The anatomy of a DQG certificate for sulfur trioxide (SO₃), (8e, 8o)

The model geometry is planar D3h, with these bond lengths in Å: each S–O 1.44. H is the Coulomb Hamiltonian of 8 electrons in the 8 natural orbitals of a ¹A₁ CASSCF/cc-pVDZ solution, with 16 inner orbitals (8 a₁, 1 a₂, 2 b₁, 5 b₂) kept full. This finite model is defined by its integrals in double precision, and its lower bounds say nothing about the continuum.

Orbitals (C2v labels; main atomic weights; outer means beyond the valence shells):
1 (a₁): σ(S–O); O2/O3 2p 46%, S 3s 43%
2 (b₂): σ(S–O2, S–O3); O2/O3 2p 69%, S 3p 24%
3 (a₁): σ(S–O1); O1 2p 59%, O2/O3 2p 20%
4 (b₁): mixed π; O1 2p 78%, S 3p 11%
5 (b₁): π*(S–O); S 3p 40%, O1 2p 19%, non-valence 23%
6 (a₁): σ*(S–O); S 3s 41%, O1 2p 22%, O2/O3 2p 19%
7 (b₂): σ*(S–O2, S–O3); S 3p 46%, O2/O3 2p 23%, non-valence 17%
8 (a₁): partly outer

The determinant Φ with occupations |22220000⟩ lies at −621.9869 hartree. E is H's lowest singlet eigenvalue, in millihartree (mEh) from there, and −E will be called the correlation energy. Which spin and symmetry blocks of the D, Q and G conditions carry the lower bound, and which squares hold its slack?

Energy bounds are rounded outwards (lower ones down, upper ones up). The gaps and percentages that follow come from the printed numbers, except the channels' shares in Φ and Ψ, which are rounded to add up to 100%.

⟨H⟩ is linear in the one- and two-electron density matrices (the moments), so its minimum under conditions that every state obeys is a lower bound, here certified in interval arithmetic. The minimizing moments are called the optimum. With annihilators a, occupations n = a†a and their total N, ⟨B†B⟩ ≥ 0 for any linear combination B of monomials aa (D), a†a† (Q) or a†a (G). For aaa (T1) or a†aa (T2), the three-electron terms cancel in ⟨B†B + BB†⟩ ≥ 0. T2′ is ⟨B†B + CC†⟩ ≥ 0, where C is of type a†aa and B adds single annihilators to it. The moments are spin-invariant, and obey the sum rules ⟨X(N − 8)⟩ = ⟨XS_z⟩ = 0 for X = 1 or a†a. So the 8 electrons form 10 singlet and 18 triplet pairs, as do the 8 holes. The singlet operators are P(p,q) = (a_p↑a_q↓ + a_q↑a_p↓)/√2, P(p,p) = a_p↑a_p↓ and C(p,q) = (a†_p↑a_q↑ + a†_p↓a_q↓)/√2, and the triplets are represented by R(p,q) = a_p↑a_q↑ and M(p,q) = a†_p↑a_q↓. Each condition thus splits into a singlet and a triplet channel, which are matrices with a row for each operator.

Full CI (492 ¹A₁ functions) gives a state Ψ with the leading weights |22220000⟩ 0.948, |22202000⟩ 0.013, |22111100⟩ 0.012, |22020200⟩ 0.0046, |11220110⟩ 0.0034, |20220020⟩ 0.0018 and occupations 1.988, 1.981, 1.969, 1.956, 0.044, 0.038, 0.013, 0.011. Ψ proves E ≤ −102.045 and is numerically exact, so a lower bound's gap to that is its own slack. DQG gives E ≥ −109.31 in 0.09 s, a gap of 7.265 mEh, or 7.1% of the correlation energy.

The multipliers found write H − L = Σ w B†B, with L the bound and w ≥ 0 in mEh, up to the sum rules and the spin average. So in Φ the squares add up to −L = 109.31 mEh. These are the largest, with the leading terms of each normalized B (all such details are uncertified).
block | terms of B that annihilate Φ | its other terms | w | ⟨B†B⟩ in Φ | product
G singlet A₁ | 0.53 C(3,6) + 0.43 C(4,5) + 0.33 C(6,8) + … | 0.24 C(2,2) − 0.22 C(4,4) − 0.16 C(3,3) + 0.14 C(1,1) + 0.13 C(5,4) + … | 1788 | 0.026 | 46.5
G singlet A₁ | 0.56 C(2,7) − 0.54 C(3,8) − 0.49 C(1,6) + … | −0.11 C(2,2) − 0.07 C(6,1) + 0.06 C(3,3) + 0.06 C(7,2) − 0.05 C(8,3) + … | 1077 | 0.014 | 15.1
D singlet A₁ | 0.77 P(7,7) + 0.44 P(8,8) + 0.31 P(6,8) + … | 0.07 P(2,2) + 0.06 P(1,1) + 0.03 P(3,3) + … | 576 | 0.0094 | 5.41
G singlet B₂ | 0.45 C(2,6) + 0.41 C(2,8) − 0.33 C(3,7) + … | 0.04 C(6,2) + 0.04 C(8,2) − 0.02 C(7,3) − 0.02 C(7,1) | 1241 | 0.0040 | 4.96
That is 66% of the sum.

In Ψ they add up to the gap, and the bound would be exact if every B annihilated Ψ. These are the largest there.
block | terms of B that annihilate Φ | its other terms | w | ⟨B†B⟩ in Ψ | product
G singlet A₁ | 0.53 C(3,6) + 0.43 C(4,5) + 0.33 C(6,8) + … | 0.24 C(2,2) − 0.22 C(4,4) − 0.16 C(3,3) + 0.14 C(1,1) + 0.13 C(5,4) + … | 1788 | 0.00045 | 0.805
G singlet B₁ | 0.58 C(3,5) + 0.55 C(4,6) − 0.42 C(4,8) + … | −0.04 C(5,1) − 0.01 C(5,3) + … | 511 | 0.0010 | 0.511
D singlet A₁ | 0.77 P(7,7) + 0.44 P(8,8) + 0.31 P(6,8) + … | 0.07 P(2,2) + 0.06 P(1,1) + 0.03 P(3,3) + … | 576 | 0.00067 | 0.386
G singlet B₁ | 0.51 C(6,5) − 0.47 C(1,4) + 0.46 C(3,4) + … | −0.01 C(5,1) + … | 249 | 0.0015 | 0.374
That is 29% of the sum.

Each channel's share of those two sums, over all its squares before rounding, and the bound without it:
channel | rows | in Φ | in Ψ | E ≥ without it | factor on the gap
D singlet | 36 | 11% | 10% | −112.49 | ×1.44
D triplet | 28 | < 1% | 4% | −109.95 | ×1.09
Q singlet | 36 | 7% | 10% | −111.53 | ×1.31
Q triplet | 28 | < 1% | 7% | −109.89 | ×1.08
G singlet | 64 | 66% | 48% | −317 | ×29.6
G triplet | 64 | 16% | 21% | −116.23 | ×1.95

Without the G singlet, the optimum violates G, for example on orbitals 3 [σ(S–O1)], 4 [mixed π], 5 [π*(S–O)] and 6 [σ*(S–O)]. Take B₁ = a†₅↑a₄↑, B₂ = a†₄↓a₅↓ and B₃ = a†₃↑a₆↑.
rounded mean of | Ψ | optimum
B₁†B₁ = n₄↑(1−n₅↑) = n₄↑ − n₄↑n₅↑ | 0.977 | 0.924
B₂†B₂ = (1−n₄↓)n₅↓ = n₅↓ − n₄↓n₅↓ | 0.021 | 0.075
B₃†B₃ = (1−n₃↑)n₆↑ = n₆↑ − n₃↑n₆↑ | 0.012 | 0.071
B₁†B₂ = a†₄↑a₅↑a†₄↓a₅↓ = a†₄↑a†₄↓a₅↓a₅↑ | −0.116 | −0.254
B₁†B₃ = a†₄↑a₅↑a†₃↑a₆↑ = −a†₃↑a†₄↑a₆↑a₅↑ | −0.045 | −0.241
B₂†B₃ = a†₅↓a₄↓a†₃↑a₆↑ = −a†₃↑a†₅↓a₆↑a₄↓ | 0.009 | 0.000
For B = B₁ + 2B₂ + 2B₃, the last column gives ⟨B†B⟩ = 0.924 + 4×0.075 + 4×0.071 − 4×0.254 − 4×0.241 + 8×0.000 = −0.472, against 0.537 in Ψ.

Without the G triplet, the optimum violates G, for example on orbitals 4 [mixed π] and 5 [π*(S–O)]. Take B₁ = a†₄↑a₄↓ and B₂ = a†₅↑a₅↓.
rounded mean of | Ψ | optimum
B₁†B₁ = (1−n₄↑)n₄↓ = n₄↓ − n₄↑n₄↓ | 0.007 | 0.004
B₂†B₂ = (1−n₅↑)n₅↓ = n₅↓ − n₅↑n₅↓ | 0.007 | 0.003
B₁†B₂ = a†₄↓a₄↑a†₅↑a₅↓ = a†₄↓a†₅↑a₅↓a₄↑ | −0.007 | −0.008
In the last column the cross term's size exceeds the Cauchy–Schwarz limit √(0.004×0.003) = 0.003. For B = B₁ + B₂, ⟨B†B⟩ = 0.004 + 0.003 − 2×0.008 = −0.009, against 0.000 in Ψ.

Without the D singlet, the optimum violates D, for example on orbitals 4 [mixed π], 5 [π*(S–O)] and 7 [σ*(S–O2, S–O3)]. Take B₁ = a₄↓a₄↑, B₂ = a₅↓a₅↑ and B₃ = a₇↓a₇↑.
rounded mean of | Ψ | optimum
B₁†B₁ = n₄↑n₄↓ | 0.9705 | 0.9691
B₂†B₂ = n₅↑n₅↓ | 0.0146 | 0.0172
B₃†B₃ = n₇↑n₇↓ | 0.0028 | 0.0031
B₁†B₂ = a†₄↑a†₄↓a₅↓a₅↑ | −0.1163 | −0.1285
B₁†B₃ = a†₄↑a†₄↓a₇↓a₇↑ | −0.0008 | 0.0016
B₂†B₃ = a†₅↑a†₅↓a₇↓a₇↑ | 0.0003 | −0.0092
For B = B₁ + 5B₂ + 4B₃, the last column gives ⟨B†B⟩ = 0.9691 + 25×0.0172 + 16×0.0031 − 10×0.1285 + 8×0.0016 − 40×0.0092 = −0.1915, against 0.2229 in Ψ.

Without the Q singlet, the optimum violates Q, for example on orbitals 4 [mixed π] and 5 [π*(S–O)]. Take B₁ = a†₅↑a†₅↓ and B₂ = a†₄↑a†₄↓.
rounded mean of | Ψ | optimum
B₁†B₁ = (1−n₅↑)(1−n₅↓) = 1 − n₅↑ − n₅↓ + n₅↑n₅↓ | 0.971 | 0.972
B₂†B₂ = (1−n₄↑)(1−n₄↓) = 1 − n₄↑ − n₄↓ + n₄↑n₄↓ | 0.015 | 0.011
B₁†B₂ = a₅↓a₅↑a†₄↑a†₄↓ = a†₄↑a†₄↓a₅↓a₅↑ | −0.116 | −0.124
In the last column the cross term's size exceeds the Cauchy–Schwarz limit √(0.972×0.011) = 0.103. For B = B₁ + 6B₂, ⟨B†B⟩ = 0.972 + 36×0.011 − 12×0.124 = −0.120, against 0.119 in Ψ.

Without the D triplet, the optimum violates D, for example on orbitals 2 [σ(S–O2, S–O3)], 4 [mixed π], 5 [π*(S–O)] and 7 [σ*(S–O2, S–O3)]. Take B₁ = a₇↑a₂↑ and B₂ = a₅↑a₄↑.
rounded mean of | Ψ | optimum
B₁†B₁ = n₂↑n₇↑ | 0.0025 | 0.0008
B₂†B₂ = n₄↑n₅↑ | 0.0008 | 0.0002
B₁†B₂ = a†₂↑a†₇↑a₅↑a₄↑ | 0.0000 | 0.0012
In the last column the cross term's size exceeds the Cauchy–Schwarz limit √(0.0008×0.0002) = 0.0004. For B = B₁ − B₂, ⟨B†B⟩ = 0.0008 + 0.0002 − 2×0.0012 = −0.0014, against 0.0033 in Ψ.

Dropping a single symmetry block of G gives these lower bounds, and factors on the gap.
symmetry | rows | singlet | triplet
A₁ | 24 | −315 (×29.3) | −115.27 (×1.82)
A₂ | 8 | −109.31 (×1.00) | −109.31 (×1.00)
B₁ | 16 | −114.18 (×1.67) | −109.45 (×1.02)
B₂ | 16 | −112.23 (×1.40) | −110.70 (×1.19)

Adding three-index channels to DQG, one at a time:
added | rows | E ≥ | gap closed | seconds
T1 doublet | 168 | −104.60 | 65% | 0.2
T1 quartet | 56 | −107.97 | 18% | 0.1
T2′ doublet | 520 | −102.371 | 96% | 1
T2′ quartet | 224 | −104.38 | 68% | 0.2
all four | 968 | −102.371 | 96% | 1.3